Lowest level of a quantum-well structure with 250 meV barriers

In this cross-section the outer rectangles reach to infinity. The inner columns are 3, 4 and 4 nm wide, and the inner rows, from the top, 3 and 4 nm high.

  1   [2]   3    4    5
  6   [7]  [8]  [9]  10
 11   12  [13] [14] [15]
 16   17  [18]  19   20

Brackets mark the well material, with V = 0 and effective mass m = 0.067. Elsewhere V = 250 meV and m = 0.092. Bound the lowest level E of −∇·c∇ + V in the plane, where c = (38.1/m) meV·nm², and its binding energy below the continuum of the quantum wells. Then bound the probabilities of some well-occupied rectangles.

Bounds, including those on the binding energy and probabilities, are rounded outwards (lower ones down, upper ones up). Gaps, binding energies and the probabilities' ranges come from the printed bounds.

In meV and nm, c = 568.7 in the well and 414.1 outside. Motion along any one column or row costs at least that line's one-dimensional lowest level ε.

line | well widths | ε ≥
column 1, 6, 11, 16 | no well | 250
column 2, 7, 12, 17 | unbounded | 0
column 3, 8, 13, 18 | unbounded | 0
column 4, 9, 14, 19 | 7 nm | 50.1
column 5, 10, 15, 20 | 4 nm | 96.2
row 1, 2, 3, 4, 5 | 3 nm | 125.4
row 6, 7, 8, 9, 10 | 11 nm | 26.4
row 11, 12, 13, 14, 15 | unbounded | 0
row 16, 17, 18, 19, 20 | 4 nm | 96.2

The outermost lines put the continuum's edge between 96.292 and 96.293. With ε as the potential along the other axis, and the smaller c throughout, the adiabatic bound is E ≥ 31.2 by columns and 40.9 by rows. Hard walls around an 8×7 nm rectangle give E ≤ 568.7×113π²/3136 ≤ 202.3, too high to show binding.

Hersch's method gives each shared border its own number p, and adds p∫ψ² over that border to the energy on one side and −p∫ψ² on the other, which changes nothing in total. Each rectangle then separates into intervals with these Robin coefficients at their ends (c∂ψ/∂n + pψ = 0), and E is at least the lowest rectangle's level. The table gives each interval's two coefficients and its ground state, with rounded constants and coordinates measured within the rectangle, and adds up the exact levels, each rounded down.

rectangle | x ends: ground state | y ends: ground state | level ≥
1 | (open, −265): exp(0.640x) | (−55, open): exp(−0.133y) | 250 − 169.6 − 7.4 = 73.0
2 | (265, 90): cos(0.408x − 0.85) | (−120, open): exp(−0.211y) | 94.4 − 25.4 = 69.0
3 | (−90, −20): cosh(0.288(4−x) − 0.17) | (−245, open): exp(−0.592y) | 250 − 34.4 − 145.0 = 70.6
4 | (20, 195): sin(0.294(4−x) + 0.56) | (−300, open): exp(−0.724y) | 250 + 35.7 − 217.4 = 68.3
5 | (−195, open): exp(−0.471x) | (−190, open): exp(−0.459y) | 250 − 91.9 − 87.2 = 70.9
6 | (open, −310): exp(0.749x) | (145, 55): cos(0.369y − 0.76) | 250 − 232.1 + 56.2 = 74.1
7 | (310, −115): sin(0.0550x + 0.10) | (100, 120): cos(0.342y − 0.47) | 1.7 + 66.6 = 68.3
8 | (115, 0): cos(0.199(4−x)) | (−20, 245): sin(0.287(3−y) + 0.59) | 22.4 + 46.8 = 69.2
9 | (0, 190): cos(0.238x) | (−55, 300): sin(0.253(3−y) + 0.45) | 32.2 + 36.3 = 68.5
10 | (−190, open): exp(−0.459x) | (−195, 190): cosh(0.472(3−y) + 2.1) | 250 − 87.2 − 92.2 = 70.6
11 | (open, −225): exp(0.543x) | (45, −145): cosh(0.370y + 0.30) | 250 − 122.3 − 56.9 = 70.8
12 | (225, −250): cosh(0.605x + 1.5) | (40, −100): cosh(0.269y + 0.38) | 250 − 151.8 − 30.1 = 68.1
13 | (250, 15): sin(0.276x + 0.56) | (95, 20): cos(0.210y − 0.67) | 43.3 + 25.0 = 68.3
14 | (−15, 110): cos(0.173x + 0.15) | (210, 55): cos(0.300y − 0.89) | 16.9 + 51.2 = 68.1
15 | (−110, open): exp(−0.193x) | (270, 195): cos(0.397y − 0.87) | −21.3 + 89.5 = 68.2
16 | (open, −270): exp(0.652x) | (open, −45): exp(0.109y) | 250 − 176.1 − 4.9 = 69.0
17 | (270, −270): exp(0.652x) | (open, −40): exp(0.0966y) | 250 − 176.1 − 3.9 = 70.0
18 | (270, 165): cos(0.384x − 0.89) | (open, −95): exp(0.167y) | 83.9 − 15.9 = 68.0
19 | (−165, 45): cosh(0.416(4−x) + 0.27) | (open, −210): exp(0.507y) | 250 − 71.6 − 106.5 = 71.9
20 | (−45, open): exp(−0.109x) | (open, −270): exp(0.652y) | 250 − 4.9 − 176.1 = 69.0

Hence E ≥ 68.0, set by rectangle 18. Subdividing tightens this. Each row below uses the optimal p on its grid for the lower bound, and Rayleigh–Ritz with piecewise biquadratic functions for the upper one. Those end in exponential tails.

parts per inner side | per open side | numbers p | lower | upper | gap/binding | time
1 | 1 | 31 | 68.65 | 76.56 | 31% | 10 ms
2 | 2 | 142 | 70.07 | 71.02 | 3.7% | 40 ms
4 | 4 | 604 | 70.42 | 70.61 | 0.74% | 80 ms
8 | 8 | 2488 | 70.542 | 70.587 | 0.18% | 0.3 s
16 | 17 | 10676 | 70.573 | 70.585 | 0.047% | 2.1 s

It binds by 25.707 to 25.720 meV (the table divides by the first), where the adiabatic bound allows 55.4 and the certificate 28.3.

Add a potential ±v where the ground state has probability P. As a trial state it gives E(±v) ≤ E ± vP, so with E ≤ 70.585, Hersch's lower bounds on E(+v) and E(−v) confine P.

place | v | E(+v) ≥ | E(−v) ≥ | proved range of P | best trial state
13 | 5 | 71.636 | 69.408 | 21.0% to 23.6% | 22.3%
14 | 5 | 71.629 | 69.416 | 20.8% to 23.4% | 22.1%
8 | 5 | 71.155 | 69.904 | 11.4% to 13.7% | 12.5%
9 | 5 | 71.100 | 69.963 | 10.3% to 12.5% | 11.4%
the barrier | 5 | 71.081 | 69.992 | 9.9% to 11.9% | 10.9%